Classical Heisenberg spins on the triangular bilayer, with J₁, J₁′, J₂ and J₃

The infinite triangular bilayer consists of the integer points (x, y, z) with z = 0 or 1, with metric R² = x² + xy + y² + z². Each site has a classical unit vector S in three dimensions, and H = Σ J Sᵢ·Sⱼ, counting each pair once, with couplings labelled by symmetry class.

class | R² | example | pairs per site
1 | 1 | (0,0,0) to (1,0,0), Δz = 0 | 3
1′ | 1 | (0,0,0) to (0,0,1), Δz = ±1 | 1/2
2 | 2 | (0,0,0) to (1,0,1) | 3
3 | 3 | (0,0,0) to (1,1,0) | 3

Bound the ground-state energy per site, E₀, for (J₁, J₁′, J₂, J₃) = (6, −3, 5, −6), (10, 8, 5, 4), (−5, −1, −5, 4) and (−20, 5, −13, 11).

Decimal bounds are rounded outwards (lower ones down, upper ones up). Gaps come from the printed bounds.

The Luttinger–Tisza method relaxes |S| = 1 on every site to ⟨|S|²⟩ = 1 on average. The energy is then a quadratic form in Fourier modes, so E₀ ≥ min λ(k), where λ is the lowest eigenvalue of Λ = ½ Σ J e^(ik·r), summed over the separations r from one sublattice to another. Here k·r = ux + vy, and the sublattices are those of (0,0,0) and (0,0,1). The nonzero upper entries are
Λ₁₁ = Λ₂₂ = J₁(cos u + cos(u−v) + cos v) + J₃(cos(2u−v) + cos(u+v) + cos(u−2v))
Λ₁₂ = (1/2)J₁′ + J₂(cos u + cos(u−v) + cos v)

Symmetric points of the zone, with some exact eigenvalues, are:
k₁ = (0°, 0°): (6J₁ − J₁′ − 6J₂ + 6J₃)/2, (6J₁ + J₁′ + 6J₂ + 6J₃)/2
k₂ = (180°, 0°): (J₁′ − 2J₁ − 2J₂ − 2J₃)/2, (2J₂ − 2J₁ − J₁′ − 2J₃)/2
k₃ = (−120°, 120°): (J₁′ + 6J₃ − 3J₁ − 3J₂)/2, (3J₂ + 6J₃ − 3J₁ − J₁′)/2

For (6, −3, 5, −6), in terms of each class's mean C = ⟨Sᵢ·Sⱼ⟩, the energy per site is E = 18C₁ − (3/2)C₁′ + 15C₂ − 18C₃ ≥ −105/2. A squared sum of the spins a, b, c, … of a cluster is never negative, and averaging it over the cluster's symmetry images constrains these means. Brackets give the classes of its pairs. Elaborate squares can do better than simple ones, but are listed only where they match the best bound from λ.
On the equilateral triangle a (0,0,0), b (1,0,0), c (0,1,0) [all pairs in class 1], ⟨|a + b + c|²⟩ = 3 + 6C₁, so L₁ = 1 + 2C₁ ≥ 0.
On the triangle a (0,0,0), b (0,1,0), c (1,0,1) [ab in class 1; ac, bc in 2], L₂ = ⟨|a + b + c|²⟩ = 3 + 2C₁ + 4C₂ ≥ 0. So E + 36 = (21/4)L₁ + (15/4)L₂ + (3/2)(1 − C₁′) + 18(1 − C₃) ≥ 0.
In floating point, λ = −27/2, −13/2, −36 at the symmetric points. The least found is −36, at k₃.
Coplanar spins at azimuth k·r + φ on the site at r (one φ for each sublattice), with k = (120°, −120°), φ = (0°, 0°), all at polar angle 90° (as whenever none is given), have C = (−1/2, 1, −1/2, 1) and E = −36. So E₀ = −36. Relative to the size of the upper bound, the gaps were 46% (bonds) and 0 (squares). The lower bound used only ⟨|S|²⟩ = 1, so it holds for every mode. The uniform mode has eigenvalue 27/2, so at magnetization M, E ≥ −36 + (99/2)M², and a field h ≥ 99, which adds −hM, saturates the spins.

For (10, 8, 5, 4), E = 30C₁ + 4C₁′ + 15C₂ + 12C₃ ≥ −61.
On the rhombus a (0,0,0), b (1,0,0), c (0,1,0), d (1,1,0) [ab, ac, bc, bd, cd in 1; ad in 3], ⟨|a + b + c + d|²⟩ = 4 + 10C₁ + 2C₃, so L₃ = 2 + 5C₁ + C₃ ≥ 0.
On a (0,0,0), b (1,0,0), c (0,1,0), d (1,1,0), e (1,0,1) [ab, ac, bc, bd, cd in 1; be in 1′; ae, ce, de in 2; ad in 3], L₄ = ⟨|a + b + c + d + e|²⟩ = 5 + 10C₁ + 2C₁′ + 6C₂ + 2C₃ ≥ 0.
On the tetrahedron a (0,0,0), b (1,1,0), c (1,0,1), d (0,1,1) [cd in 1; ac, ad, bc, bd in 2; ab in 3], ⟨|a + b + c + d|²⟩ = 4 + 2C₁ + 8C₂ + 2C₃, so L₅ = 2 + C₁ + 4C₂ + C₃ ≥ 0.
On a (1,−1,0), b (−1,0,0), c (0,0,0), d (0,1,0), e (0,0,1) [ac, bc, cd in 1; ce in 1′; ae, be, de in 2; ab, ad, bd in 3], L₆ = ⟨|a + b + c + d + e|²⟩ = 5 + 6C₁ + 2C₁′ + 6C₂ + 6C₃ ≥ 0. So E + 17 = (11/4)L₃ + (7/8)L₄ + (3/4)L₅ + (9/8)L₆ ≥ 0.
Here λ = 23, −15, −13/2 at the symmetric points. The least found is −15, at k₂. A grid of N steps along each reciprocal period misses at most B(2π/N)²/8, where B sums bounds on Λ's second derivatives in those phases. With B = 108, the grids N = 8, 64, 8192 (refined only where needed, in interval arithmetic) each have the least λ = −15, and so prove E₀ ≥ −23.4, −15.14, −15.0001.
Collinear spins with k = (180°, 0°), φ = (0°, 0°) have C = (−1/3, 1, −1/3, −1/3) and E = −15. So −15.0001 ≤ E₀ ≤ −15. The gaps were 307% (bonds), 13% (squares) and 0.00067% (Luttinger–Tisza, all from the grid and rounding).

For (−5, −1, −5, 4), E = −15C₁ − (1/2)C₁′ − 15C₂ + 12C₃ ≥ −85/2.
On the sites of L₃, ⟨|b + c − a − d|²⟩ = 4 − 6C₁ + 2C₃, so L₇ = 2 − 3C₁ + C₃ ≥ 0.
On the sites of L₅, ⟨|c + d − a − b|²⟩ = 4 + 2C₁ − 8C₂ + 2C₃, so L₈ = 2 + C₁ − 4C₂ + C₃ ≥ 0.
On the tetrahedron a (1,−1,0), b (−1,0,0), c (0,1,0), d (0,0,1) [ad, bd, cd in 2; ab, ac, bc in 3], L₉ = ⟨|a + b + c − 2d|²⟩ = 7 − 12C₂ + 6C₃ ≥ 0. So E + 39/2 = (21/4)L₇ + (3/4)L₈ + L₉ + (1/2)(1 − C₁′) ≥ 0.
Here λ = −37/2, −7/2, 25/2 at the symmetric points. The least found is −19, at k = (41.4°, 0°). With B = 88, the grids N = 8, 64, 8192 have the least λ = −18.9853, −18.9975, −19.0000, and so prove E₀ ≥ −25.8, −19.11, −19.0001, in 0.2 s.
Coplanar spins with k = (41.4°, 0°), φ = (0°, 0°) have C = (0.833407, 1, 0.833407, 0.541852) and E ≤ −18.9999. So −19.0001 ≤ E₀ ≤ −18.9999. The gaps were 124% (bonds), 2.6% (squares) and 0.0011% (Luttinger–Tisza, all from the grid and rounding).

For (−20, 5, −13, 11), E = −60C₁ + (5/2)C₁′ − 39C₂ + 33C₃ ≥ −269/2.
On the sites of L₆, ⟨|a + b − c + d − 2e|²⟩ = 8 − 6C₁ + 4C₁′ − 12C₂ + 6C₃, so L₁₀ = 4 − 3C₁ + 2C₁′ − 6C₂ + 3C₃ ≥ 0. So E + 127/2 = (27/2)L₇ + (13/2)L₁₀ + (21/2)(1 − C₁′) ≥ 0.
Here λ = −127/2, −13/2, 41 at the symmetric points. The least found is −127/2, at k₁.
Collinear spins with k = (0°, 0°), φ = (0°, 0°) have C = (1, 1, 1, 1) and E = −127/2. So E₀ = −127/2. The gaps were 112% (bonds) and 0 (squares).